Whole electrons as constraints: chloramine (H₂NCl) as the N–Cl bond stretches, (6e, 6o)

The model geometry is Cs, with these bond lengths in Å: N–Cl 1.75; each N–H 1.02. Angles: H1–N–H2 105°, H1–N–Cl 104°. From there N–Cl is set to r = 1.75, 3.5, 4.4 and 5.6 Å, the pieces moving rigidly. At each point H is the Coulomb Hamiltonian of 6 electrons in the 6 active orbitals of a ¹A′ CASSCF/cc-pVDZ solution, with 10 inner orbitals (8 a′, 2 a″) kept full. This finite model is defined by its integrals in double precision, and its lower bounds say nothing about the continuum.

The active orbitals are rotated to diagonalize their Löwdin population on one side of the bond, A (N, H1 and H2), assigned to A if that exceeds ½, and made natural within each side. At 5.6 Å, A has orbitals 1, 2, 3, 4 and 5 of these (Cs labels):
1 (a′): σ(N–H); N 2p 53%, H 1s 35%
2 (a″): σ(N–H); N 2p 59%, H 1s 40%
3 (a′): N 2p
4 (a′): σ*(N–H); H 1s 55%, N 2p 19%
5 (a″): σ*(N–H); H 1s 58%, N 2p 37%
6 (a′): Cl 3p

E(r) is H's lowest singlet eigenvalue, in millihartree (mEh) from −515.152 hartree, and the stretching energy is E(5.6 Å) − E(1.75 Å). Do the density-matrix lower bounds share out fractions of an electron, and what does it buy to forbid that?

Energy bounds are rounded outwards (lower ones down, upper ones up). The gaps and percentages that follow come from the printed numbers.

⟨H⟩ is linear in the one- and two-electron density matrices (the moments), so its minimum under conditions that every state obeys is a lower bound, here certified in interval arithmetic. The minimizing moments are called the optimum. With annihilators a, occupations n = a†a and their total N, ⟨B†B⟩ ≥ 0 for any linear combination B of monomials aa (D), a†a† (Q) or a†a (G). For aaa (T1) or a†aa (T2), the three-electron terms cancel in ⟨B†B + BB†⟩ ≥ 0. The moments are spin-invariant, and obey the sum rules ⟨X(N − 6)⟩ = ⟨XS_z⟩ = 0 for X = 1 or a†a.

A count K, meaning a sum of occupations with integer coefficients, has integer eigenvalues, so ⟨(K − j)(K − j − 1)⟩ ≥ 0 for every whole j. This cut is linear in the moments. It says that if ⟨K⟩ has the fractional part f, then K's variance is at least f(1 − f), where G only asks for 0.

Full CI gives a numerically exact trial state Ψ, and a stretching energy of 76.231 mEh. Each lower bound below is followed by its gap to the trial energy, as a share of that. N_A counts the active electrons on A, and is listed by its mean and variance (rounded and uncertified).
r | E ≤ | N_A in Ψ | E ≥ by DQG | its N_A | E ≥ by DQG+T1+T2 | its N_A
1.75 Å | −0.175 | 4.897, 0.373 | −4.38 (5.5%) | 4.897, 0.366 | −0.373 (0.26%) | 4.897, 0.373
3.5 Å | 73.522 | 4.995, 0.007 | 67.81 (7.5%) | 4.995, 0.007 | 73.437 (0.11%) | 4.995, 0.007
4.4 Å | 75.615 | 5.000, 0.000 | 69.96 (7.4%) | 5.000, 0.000 | 75.547 (0.089%) | 5.000, 0.000
5.6 Å | 76.056 | 5.000, 0.000 | 70.41 (7.4%) | 5.000, 0.000 | 75.990 (0.087%) | 5.000, 0.000
At 5.6 Å neither optimum clearly breaks the cut for N_A, but other counts can still be too sharp.

At 5.6 Å, Ψ has the leading weights |221001⟩ 0.976, |111111⟩ 0.0090, |201021⟩ 0.0054, |021201⟩ 0.0049 (digits are occupations), and the mean occupations 1.98, 1.98, 1.00, 0.02, 0.02, 1.00. The DQG optimum has 1.97, 1.97, 1.00, 0.03, 0.03, 1.00. A search over coefficients 0 and ±1 now adds, at first one at a time, cuts that are violated by over 0.001 (n with no arrow counts both spins). Each line describes the optimum under the cuts above it, only the first few are shown, and a sum marked ≈ was taken before rounding. From DQG, each line's cut is the best of up to six tried.

From DQG, where E ≥ 70.41:
K = n₁ + n₄ + n₆ − n₂↓ − n₃ − n₅ has the mean 0.9870 and the variance 0.0079, below 0.9870×0.0130 = 0.0128 (in Ψ, 0.9913 and 0.0301). Imposing ⟨K(K − 1)⟩ ≥ 0 gives E ≥ 70.44, with 0.5% of the gap closed.
K = n₁↑ + n₂↑ + n₃↓ + n₆↓ − n₂↓ − n₃↑ − n₆↑ has the mean 0.9868 and the variance 0.0110, below 0.9868×0.0132 = 0.0130 (in Ψ, 0.9889 and 0.0275). Imposing ⟨K(K − 1)⟩ ≥ 0 gives E ≥ 70.48, with 1.2% of the gap closed so far.

At 3.5 Å, the orbitals are 1 [σ(N–H), a′], 2 [σ(N–H), a″], 3 [N 2p, a′], 4 [σ*(N–H), a′], 5 [σ*(N–H), a″] and 6 [Cl 3p, a′], with the first 5 on A. Ψ has the leading weights |221001⟩ 0.969, |111111⟩ 0.0089, |201021⟩ 0.0054, |220002⟩ 0.0053, and the mean occupations 1.98, 1.98, 1.00, 0.02, 0.02, 1.00. The DQG optimum has 1.97, 1.97, 1.00, 0.03, 0.03, 1.01.

From DQG, where E ≥ 67.81:
K = n₁ + n₂↑ + n₄ has the mean 2.9868 and the variance 0.0112, below 0.9868×0.0132 = 0.0130 (in Ψ, 2.9894 and 0.0141). Imposing ⟨(K − 2)(K − 3)⟩ ≥ 0 gives E ≥ 67.85, with 0.7% of the gap closed.
K = n₁↑ + n₃↑ + n₆↑ has the mean 1.9868 and the variance 0.0119, below 0.9868×0.0132 = 0.0130 (in Ψ, 1.9889 and 0.0117). Imposing ⟨(K − 1)(K − 2)⟩ ≥ 0 gives E ≥ 67.89, with 1.4% of the gap closed so far.

The lower bounds after up to 17 such cuts each (at most 12 a round), with the share of each gap that the cut for N_A alone closes, and that all of them close (– if the search found none violated by over 0.001 at the start, or there was no gap):
r | DQG and cuts | N_A alone | all cuts | DQG+T1+T2 and cuts | N_A alone | all cuts
1.75 Å | −4.30 (5.4%) | – | 1.9% | −0.373 (0.26%) | – | –
3.5 Å | 67.89 (7.4%) | – | 1.4% | 73.437 (0.11%) | – | –
4.4 Å | 70.04 (7.3%) | – | 1.4% | 75.547 (0.089%) | – | –
5.6 Å | 70.50 (7.3%) | – | 1.6% | 75.990 (0.087%) | – | –

At 5.6 Å, DQG with cuts (6.8 s, the whole search included) is still looser than DQG+T1+T2 without (1.4 s). In this orbital space the stretching energy is at least 70.41 − (−0.175) = 70.585 mEh by DQG, and at least 75.990 − (−0.175) = 76.165 by DQG+T1+T2.